Lowest level of a decomino with hard, attractive and free walls

A B · · ·
C D E · ·
F G H I J

In the union of these 10 unit squares, a particle has the energy ∫|∇ψ|² + ∮αψ², so that ∂ψ/∂n + αψ = 0 on the boundary. Here α = 0 (free, or Neumann) along the right of B and the right of J; α = −0.5 along the left of ACF, the bottom of FGHIJ and the right of E; and α = ∞ (hard, ψ = 0) on every other wall. Bound the lowest eigenvalue λ, in the continuum, and decide its sign. Then bound the probabilities of some well-occupied squares.

Bounds, including those on probabilities, are rounded outwards (lower ones down, upper ones up). Gaps and the probabilities' ranges come from the printed numbers.

Along a straight run of squares, the energy per unit probability is at least the lowest level of an interval with the same length and end coefficients.

direction | runs | length | α at the ends | level ≥
along x | AB | 2 | −0.5, 0 | −0.360
along x | CDE | 3 | −0.5, −0.5 | −0.436
along x | FGHIJ | 5 | −0.5, 0 | −0.257
along y | ACF, BDG | 3 | −0.5, ∞ | −0.185
along y | EH | 2 | −0.5, ∞ | 0
along y | I, J | 1 | −0.5, ∞ | 1.358

No square's two runs are cheaper than C's, so slicing gives λ ≥ −0.621.

From above, try a piecewise bilinear ψ with these corner values:

 0  0  0  ·  ·  ·
 5  3  0  0  ·  ·
12  7  3  0  0  0
20 12  6  2  1  0

Summed over A to J, ∫|∇ψ|² = (106 + 36 + 264 + 148 + 36 + 516 + 250 + 112 + 16 + 4)/6 = 248 and ∫ψ² = (196 + 36 + 1770 + 454 + 36 + 6108 + 1888 + 328 + 28 + 4)/36 = 904/3. The integral of ψ² is 2134/3 where α = −0.5. So λ ≤ −323/904 ≤ −0.3573.

Hersch's method gives each shared edge its own number p, and adds p∫ψ² over that edge to the energy on one side and −p∫ψ² on the other, which changes nothing in total. Each square then separates into intervals with these Robin coefficients at their ends (α at walls), and λ is at least the lowest square's level. The table gives each interval's two coefficients and its ground state, with rounded constants and coordinates measured within the square, and adds up the exact levels, each rounded down.

square | x ends: ground state | y ends: ground state | level ≥
A | (−0.5, 0.58): sinh(0.452(1−x) + 1.0) | (−1.06, ∞): sinh(0.427(1−y)) | −0.205 − 0.183 = −0.388
B | (−0.58, 0): cosh(0.843(1−x)) | (−0.89, ∞): sin(0.568(1−y)) | −0.712 + 0.322 = −0.390
C | (−0.5, 0.53): sinh(0.482(1−x) + 1.5) | (−0.61, 1.06): sinh(0.414(1−y) + 0.41) | −0.233 − 0.172 = −0.405
D | (−0.53, 1.01): sinh(0.218(1−x) + 0.22) | (−0.67, 0.89): sinh(0.593(1−y) + 0.80) | −0.048 − 0.352 = −0.400
E | (−1.01, −0.5): cosh(1.35(1−x) − 0.39) | (−0.47, ∞): sin(1.20(1−y)) | −1.831 + 1.431 = −0.400
F | (−0.5, 0.55): sinh(0.470(1−x) + 1.3) | (−0.5, 0.61): sinh(0.434(1−y) + 0.89) | −0.222 − 0.189 = −0.411
G | (−0.55, 0.64): sinh(0.504(1−x) + 1.1) | (−0.5, 0.67): sinh(0.395(1−y) + 0.68) | −0.255 − 0.157 = −0.412
H | (−0.64, 1.31): sinh(0.371(1−x) + 0.29) | (−0.5, 0.47): cosh(0.517(1−y) + 1.5) | −0.138 − 0.268 = −0.406
I | (−1.31, 1.15): cosh(1.32(1−x) + 1.3) | (−0.5, ∞): sin(1.17(1−y)) | −1.751 + 1.358 = −0.393
J | (−1.15, 0): cosh(1.32(1−x)) | (−0.5, ∞): sin(1.17(1−y)) | −1.756 + 1.358 = −0.398

Hence λ ≥ −0.412, set by G. Subdividing tightens this. Each row below uses the optimal p on its grid for the lower bound, and Rayleigh–Ritz with piecewise biquadratic functions for the upper one. The best trial state's kinetic energy is 0.816. Graded parts grow as 1:3:5:… from both ends.

parts per side | numbers p | functions | lower | upper | gap/kinetic energy | time
1 | 12 | 44 | −0.408 | −0.379 | 3.6% | 8 ms
2 equal | 64 | 170 | −0.403 | −0.383 | 2.5% | 20 ms
4 graded | 288 | 662 | −0.3956 | −0.3869 | 1.1% | 40 ms
8 graded | 1216 | 2606 | −0.3922 | −0.3884 | 0.47% | 0.1 s
16 graded | 4992 | 10334 | −0.3906 | −0.3890 | 0.20% | 0.8 s

The attraction pulls λ below zero, which the bilinear trial state is the first to prove.

Add a potential ±v where the ground state has probability P. As a trial state it gives λ(±v) ≤ λ ± vP, so with λ ≤ −0.3890, Hersch's lower bounds on λ(+v) and λ(−v) confine P.

place | v | λ(+v) ≥ | λ(−v) ≥ | proved range of P | best trial state
F | 0.2 | −0.2857 | −0.5031 | 51.6% to 57.1% | 54.6%
G | 0.2 | −0.3572 | −0.4275 | 15.9% to 19.3% | 17.5%
C | 0.2 | −0.3610 | −0.4235 | 14.0% to 17.3% | 15.6%
D | 0.5 | −0.3692 | −0.4159 | 3.9% to 5.4% | 4.6%